The order of the levels of the Gaussian well

In the continuum in three dimensions, H = −∇² + V(r) (ħ = 1, mass ½), with V(r) = −400e^(−r²). A level's label starts with its number of radial nodes plus one. In what order do the lowest levels come, and how short a proof does each step have?

Bounds are rounded outwards (lower ones down, upper ones up), and each staircase's heights away from the curve that it bounds, sometimes with an extra margin. Gaps between levels come from the printed numbers.

At a fixed energy ε, the reduced radial function obeys w″ = Qw, with Q = ℓ(ℓ + 1)/r² + (V − ε). By Sturm's theorem its zeros count the sector's levels below ε, and raising Q can only remove zeros. So a staircase above Q can prove that one level is below ε, and a staircase below Q that the next is above. The table lists consecutive levels from a validated integration, with the running number of states, not counting spin. It then gives the gap to the next level, between the middles of their intervals and relative to the lower one's binding energy, a separating ε, and the fewest steps found for the two staircases, with at most 60 each and round radii.

level | E between | states | gap | ε | steps
1s | −341.9 and −341.8 | 1 | 11% | −323 | 4 + 2
1p | −304.5 and −304.4 | 4 | 11% | −287 | 8 + 5
2s | −269.65 and −269.64 | 5 | 0.57% | – | none found
1d | −268.12 and −268.11 | 10 | 12% | −252 | 8 + 8
2p | −235.46 and −235.45 | 13 | 1.1% | – | none found
1f | −232.88 and −232.87 | 20 | 12% | −218 | 8 + 8
3s | −203.99 and −203.98 | 21 | 0.76% | – | none found
2d | −202.44 and −202.43 | 26 | 1.8% | – | none found
1g | −198.80 and −198.79 | 35 | – | – | –

Three of these pairs of staircases are written out below. On a step of height ±k², let a be k times its length. Then y = w′/w becomes k(y + k tanh a)/(k + y tanh a) for +k², and k(y − k tan a)/(k + y tan a) for −k². w starts at zero, and the last step adds a zero if it's entered with y < −k. A wall is an infinitely high step, which starts w at zero or ends the count. Each row gives the radius where a step ends, its height (proved in interval arithmetic), a, the new y and the zeros so far. The proof itself uses unrounded a and y.

For 1p < −287, Q = 2/r² + 287 − 400e^(−r²), and a staircase above Q must give at least one zero:
r | height | a | y | zeros
0.076 | wall | – | ∞ | 0
0.14 | 235.6 | 0.9824 | 20.35 | 0
0.2 | −3.1 | 0.1056 | 9.061 | 0
0.37 | −47.2 | 1.168 | −1.724 | 0
0.46 | −27.2 | 0.4694 | −5.250 | 0
0.57 | 4.2 | 0.2254 | −11.10 | 0
0.87 | 102 | 3.030 | 11.15 | 1
∞ | 287.2 | – | k ≈ 16.95 | 1

For 2s > −287, Q = 287 − 400e^(−r²), and a staircase below Q must give at most one zero:
r | height | a | y | zeros
0.37 | −114 | 3.951 | 10.19 | 1
0.46 | −62 | 0.7087 | 1.630 | 1
0.54 | −37 | 0.4866 | −1.391 | 1
0.64 | −12 | 0.3464 | −3.090 | 1
∞ | 21 | – | k ≈ 4.583 | 1

For 1d < −252, Q = 6/r² + 252 − 400e^(−r²), and a staircase above Q must give at least one zero:
r | height | a | y | zeros
0.135 | wall | – | ∞ | 0
0.215 | 188.5 | 1.098 | 17.16 | 0
0.28 | −0.1 | 0.02055 | 8.109 | 0
0.47 | −41.3 | 1.221 | −2.132 | 0
0.55 | −23.7 | 0.3895 | −5.036 | 0
0.65 | 4.1 | 0.2025 | −9.204 | 0
0.86 | 69.2 | 1.747 | 33.40 | 1
∞ | 252.7 | – | k ≈ 15.90 | 1

For 2p > −252, Q = 2/r² + 252 − 400e^(−r²), and a staircase below Q must give at most one zero:
r | height | a | y | zeros
0.092 | 91.6 | 0.8805 | 13.54 | 0
0.15 | −50.3 | 0.4114 | 5.701 | 0
0.46 | −92.5 | 2.981 | 8.022 | 1
0.54 | −62.3 | 0.6314 | 1.290 | 1
0.61 | −40 | 0.4427 | −1.558 | 1
0.68 | −18.4 | 0.3003 | −3.251 | 1
0.78 | 4.4 | 0.2098 | −4.146 | 1
∞ | 37.5 | – | k ≈ 6.124 | 1

For 1f < −218, Q = 12/r² + 218 − 400e^(−r²), and a staircase above Q must give at least one zero:
r | height | a | y | zeros
0.19 | wall | – | ∞ | 0
0.28 | 164.6 | 1.155 | 15.66 | 0
0.35 | 1.3 | 0.07981 | 7.522 | 0
0.55 | −37.9 | 1.231 | −2.222 | 0
0.62 | −23.1 | 0.3364 | −4.655 | 0
0.71 | 0.2 | 0.04025 | −7.978 | 0
0.88 | 49.2 | 1.192 | −39.41 | 0
∞ | 219.4 | – | k ≈ 14.81 | 1

For 3s > −218, Q = 218 − 400e^(−r²), and a staircase below Q must give at most two zeros:
r | height | a | y | zeros
0.285 | −183 | 3.855 | 15.62 | 1
0.37 | −151 | 1.044 | −1.736 | 1
0.54 | −131 | 1.946 | 19.74 | 2
0.61 | −81 | 0.6300 | 5.070 | 2
0.68 | −58 | 0.5331 | 0.4133 | 2
0.75 | −34 | 0.4082 | −2.046 | 2
0.83 | −10 | 0.2530 | −3.438 | 2
∞ | 17 | – | k ≈ 4.123 | 2